A wire network of five cells at flux 1/8 per square

· 1 2 3
4 5 5 3
4 5 · ·

Equal digits mark the unit squares of one cell, and thin wires follow the cells' outlines. With f = 1/8 flux quanta per square, bound the lowest eigenvalue λ of (−i d/ds − a)², where a is the vector potential along a wire and junctions are Kirchhoff. In a superconductor, λ sets the Little–Parks shift of Tc.

Bounds are rounded outwards (lower ones down, upper ones up). Percentages come from the printed bounds.

From the picture's lower left corner, the junctions are at A(2, 3), B(3, 3), C(1, 2), D(2, 2), E(3, 2), F(3, 1), G(1, 0). A ring of length P whose flux is δ from an integer costs at least (2πδ/P)². Share out each wire's kinetic energy among rings:

cells enclosed | wires | P | flux | level | share | share×level ≥
1 | AC AD CD | 4 | 1/8 | π²/256 | 1/5 | 0.0077
2 | AB AD BE DE | 4 | 1/8 | π²/256 | 1/5 | 0.0077
3 | BE BF EF | 6 | 1/4 | π²/144 | 3/10 | 0.0205
4 | CG CG′ | 6 | 1/4 | π²/144 | 1/2 | 0.0342
1, 2 | AB AC BE CD DE | 6 | 1/4 | π²/144 | 1/10 | 0.0068
1, 5 | AC AD CG DE EF FG | 10 | 1/2 | π²/100 | 1/5 | 0.0197
2, 5 | AB AD BE CD CG EF FG | 10 | 1/2 | π²/100 | 1/10 | 0.0098
3, 5 | BE BF CD CG DE FG | 12 | 5/8 | π²/256 | 1/10 | 0.0038
4, 5 | CD CG′ DE EF FG | 10 | 5/8 | 9π²/1600 | 1/5 | 0.0111
1, 2, 3 | AB AC BF CD DE EF | 10 | 1/2 | π²/100 | 1/5 | 0.0197
2, 3, 5 | AB AD BF CD CG FG | 12 | 3/4 | π²/576 | 1/10 | 0.0017
1, 2, 3, 4, 5 | AB AC BF CG′ FG | 14 | 9/8 | π²/3136 | 3/10 | 0.0009

No wire's shares may exceed 1 in all, and each wire collects share×level from every ring through it. The phase θ is for later.

wire | cells beside it | ℓ | θ = 2πf∫x dy | share used | cost per probability
AB | 2 | 1 | 0 | 1 | 0.0077 + 0.0068 + 0.0098 + 0.0197 + 0.0017 + 0.0009 = 0.0466
AC | 1 | 2 | −π/4 | 1 | 0.0077 + 0.0068 + 0.0197 + 0.0197 + 0.0009 = 0.0548
AD | 1, 2 | 1 | −π/2 | 4/5 | 0.0077 + 0.0077 + 0.0197 + 0.0098 + 0.0017 = 0.0466
BE | 2, 3 | 1 | −3π/4 | 4/5 | 0.0077 + 0.0205 + 0.0068 + 0.0098 + 0.0038 = 0.0486
BF | 3 | 4 | −2π | 1 | 0.0205 + 0.0038 + 0.0197 + 0.0017 + 0.0009 = 0.0466
CD | 1, 5 | 1 | 0 | 1 | 0.0077 + 0.0068 + 0.0098 + 0.0038 + 0.0111 + 0.0197 + 0.0017 = 0.0606
CG | 4, 5 | 2 | −π/2 | 1 | 0.0342 + 0.0197 + 0.0098 + 0.0038 + 0.0017 = 0.0692
CG′ | 4 | 4 | 0 | 1 | 0.0342 + 0.0111 + 0.0009 = 0.0462
DE | 2, 5 | 1 | 0 | 1 | 0.0077 + 0.0068 + 0.0197 + 0.0038 + 0.0111 + 0.0197 = 0.0688
EF | 3, 5 | 1 | −3π/4 | 1 | 0.0205 + 0.0197 + 0.0098 + 0.0111 + 0.0197 = 0.0808
FG | 5 | 3 | −π/2 | 1 | 0.0197 + 0.0098 + 0.0038 + 0.0111 + 0.0017 + 0.0009 = 0.0470

The cheapest wire bounds the whole, so λ ≥ 0.0462, set by CG′. From above, London's trial state has constant modulus. If its phase winds (0, 0, 0, 0, 1) times around the cells, its loop currents 2πj obey Kirchhoff's equations, with lengths as resistances and winding − flux as the source:

4j₁ − j₂ − j₅ = −1/8
−j₁ + 4j₂ − j₃ − j₅ = −1/8
−j₂ + 6j₃ − j₅ = −1/4
6j₄ − 2j₅ = −1/4
−j₁ − j₂ − j₃ − 2j₄ + 8j₅ = 1 − 3/8

Thus j ≈ (−0.02363, −0.03095, −0.03659, −0.02119, 0.06143), and Σj×(right side) ≈ 0.05966. Times 4π², over the total length 21, this gives λ ≤ 0.1122. The windings (0, 0, 0, 0, 0) give the next-lowest value, 0.1770.

Solving on each wire gives an exact count. The levels below k² number Σ⌊kℓ/π⌋ plus the negative pivots of the Hermitian matrix with diagonal Σ cot kℓ and off-diagonals −Σexp(iθ)/sin kℓ.

Here every kℓ is below π, so only the pivots count.

k | pivots, A to G | count
0.3213 | 7.34, 4.94, 5.49, 4.54, 3.50, 1.00, 0.0039 | 0
0.3214 | 7.34, 4.94, 5.48, 4.54, 3.50, 0.998, −0.00048 | 1

The count gives 0.103233 ≤ λ ≤ 0.103298. The rings reach 45% of that upper bound, and London's exceeds it by 8.6%.

The three methods at this and other fields:

flux f | rings' bound, best shares | λ | London's bound | windings
1/20 | 0.0176 | 0.0279 to 0.0280 | 0.0284 | (0, 0, 0, 0, 0)
1/10 | 0.0438 | 0.0956 to 0.0957 | 0.114 | (0, 0, 0, 0, 0)
1/8 | 0.0484 | 0.103233 to 0.103298 | 0.113 | (0, 0, 0, 0, 1)
1/5 | 0.0687 | 0.155 to 0.156 | 0.172 | (0, 0, 0, 0, 1)
3/10 | 0.0807 | 0.157 to 0.158 | 0.196 | (0, 0, 1, 1, 1)
2/5 | 0.0438 | 0.106 to 0.107 | 0.220 | (1, 0, 1, 1, 1)
1/2 | 0.0513 | 0.114 to 0.115 | 0.259 | (0, 1, 1, 1, 1)